Ground state of 4 logarithmic charges on the half-line x > −4 beside 2 fixed charges

4 classical unit charges move on the half-line x > −4, with the pair energy −ln|x − x′|. Each also has the energy U(x) = (1/2)x − (1/2) ln|x + 4| − 3 ln|x|, from a uniform field, a charge 1/2 fixed at −4 and a charge 3 fixed at 0. Find the lowest energy E₀, and how many charges lie on each side of 0.

Bounds, including the cost of any other n, are rounded outwards (lower ones down, upper ones up). Gaps come from the printed bounds.

With the order fixed, and the number n of charges left of 0, every term is convex, so the energy lies above its tangent plane and a stationary point is that sector's minimum. Following Stieltjes, let y = Π(x − x_i). The force on x_i from the other mobile charges is y″/(2y′), and must equal U′ = 1/2 − (1/2)/(x + 4) − 3/x. So (x² + 4x)y″ + (−x² + 3x + 24)y′ vanishes at all 4 zeros of y, and is a multiple of y. The leading power fixes the factor as −4x + λ, with λ still free.

Moving −4xy to the left leaves a tridiagonal eigenvalue problem for λ:
1 ↦ 4x
x ↦ 3x² + 3x + 24
x² ↦ 2x³ + 8x² + 56x
x³ ↦ x⁴ + 15x³ + 96x²
x⁴ ↦ 24x⁴ + 144x³
The leading minors of λ minus this matrix, by the three-term recursion, are
λ
λ² − 3λ − 96
λ³ − 11λ² − 240λ + 768
λ⁴ − 26λ³ − 267λ² + 4944λ + 6912
λ⁵ − 50λ⁴ + 213λ³ + 12936λ² − 77184λ − 276480

The last has 5 real roots. Each gives a y with a different n, as isolating its zeros in interval arithmetic shows, so every sector is covered. Σx and E use the unrounded zeros.
λ | Σx | zeros | n | E, at least
−14.618 | 38.618 | 3.229, 6.538, 11.095, 17.757 | 0 | −22.5194
−2.56 | 26.56 | −3.68, 4.768, 9.392, 16.08 | 1 | −27.2254
9.39 | 14.61 | −3.809, −2.965, 7.261, 14.123 | 2 | −27.917954
21.97 | 2.03 | −3.865, −3.294, −2.271, 11.46 | 3 | −24.8314
35.817 | −11.817 | −3.898, −3.471, −2.728, −1.721 | 4 | −17.7891
Each sector attains its E, so −27.917954 ≤ E₀ ≤ −27.917953, with n = 2. Any other n costs at least 0.69 more. For n = 2, y ≈ x⁴ − 14.61x³ − 31.02x² + 453.1x + 1158.

Cluster bounds, for comparison. Averaging over all subsets of m charges, E is 12/(m(m − 1)) times the mean energy of a subset in the weaker field tU, with t = (m − 1)/3. The same equation gives a subset's minimum. The last column is the gap per pair, relative to the unit coupling.
m | t | best positions | minimum | factor | lower bound | gap
2 | 1/3 | −3.671, 11.263 | −5.42925 | 6 | −32.576 | 78%
3 | 2/3 | −3.677, 6.224, 14.445 | −14.60398 | 2 | −29.208 | 22%